Bazley's matrices for the lowest S state of two particles of masses 5 and 1 around a charge 4

In the continuum, with a fixed nucleus, in units of 1/4 bohr and 16 hartree,
H = p₁²/10 + p₂²/2 − 1/r₁ − 1/r₂ + 1/(4r₁₂).
Bound E, the bottom of the spectrum with L = 0 and even parity.

Final and intermediate bounds are rounded outwards (lower ones down, upper ones up), with their coefficients rounded in the safe direction. Gaps come from the printed bounds.

1. No repulsion. The lowest S levels Eₖ are −3 (1s1s), −21/8 (1s2s), −23/9 (1s3s) and −81/32 (1s4s), with the continuum at −5/2, so E ≥ −3. The radial functions, before normalizing, are
1s of particle 1: e^(−5r); 1s of particle 2: e^(−r); 2s of particle 2: (2 − r)e^(−r/2); 3s of particle 2: (27 − 18r + 2r²)e^(−r/3).

2. The matrix B of r₁₂. With x < y the two radii, r₁₂'s Legendre series contains (x²/(3y) + y)P₀. Call the radial integrals Dₖ. For example, particle 1's 1s cloud, spherically averaged, lies at a mean distance r + 1/(25r) − (1/(25r) + 0.1)e^(−10r) from a point at radius r.
B₁₁ = D₀ ≈ 1.53843
B₁₂ = D₀ ≈ −0.550873
B₂₂ = D₀ ≈ 6.00981
B₁₃ = D₀ ≈ −0.239540
B₂₃ = D₀ ≈ −1.84833
B₃₃ = D₀ ≈ 13.5044

3. Projecting the repulsion. On any span of these states, 1/(4r₁₂) ≥ B⁻¹/4 by Cauchy–Schwarz, while states outside it keep at least the next bare level. With 1s1s alone, B₁₁ ≤ 1.5385 gives E ≥ min(−3 + 1/(4·1.5385), −21/8) = −8731/3077 ≥ −2.8376.
For more states, let M = 4B + diag(1/(Eₖ − e)). By Sylvester's law of inertia, the projected operator has as many levels below e as there are Eₖ < e, less the number of M's negative pivots. Each M below comes from the rounded B, and its pivots have the same signs with the exact B.
With 1s2s added, at e = −2.8330, above one bare level, M ≈ [0.16570, −2.203492; −2.203492, 28.84693] has pivots 0.17, −0.46. So E ≥ −2.8330.
With 1s3s added, at e = −2.8318, above one bare level, M ≈ [0.20842, −2.203492, −0.958160; −2.203492, 28.87483, −7.39332; −0.958160, −7.39332, 57.6376] has pivots 0.21, 5.58, −1.81. So E ≥ −2.8318.
Likewise, at e = −2.5798, above two bare levels, M ≈ [3.77390, −2.203492, −0.958160; −2.203492, 1.91535, −7.39332; −0.958160, −7.39332, 95.2642] has pivots 3.77, 0.63, −5.56, so the second S level is at least −2.5798.

4. A trial state. Couple the orbitals e^(−13r) (s) and e^(−2r) (s), which have ⟨p²⟩ = 169 and 4, and ⟨1/r⟩ = 13 and 2.
The first has the potential 1/r − (1/r + 13)e^(−26r), which over the second's radial density 32r²e^(−4r) gives F⁰ ≈ 2 − 0.03556 − 0.03081 = 1.93363.
Multiplying the exponents by t gives ⟨H⟩ ≤ 18.9t² − 14.51659t, whose minimum at t ≈ 0.3840 proves E ≤ −2.7874.

Result: −2.8318 ≤ E ≤ −2.7874. Relative to the trial energy's rise above step 1, 0.2126, the gaps are 23.6% (one state), 21.4% (two states) and 20.9% (three states). A large basis gives −2.7883 (uncertified), 0.0435 above the lower bound and 0.0009 below the upper. Removing the outer particle within this sector takes between 4.59 and 5.31 hartrees.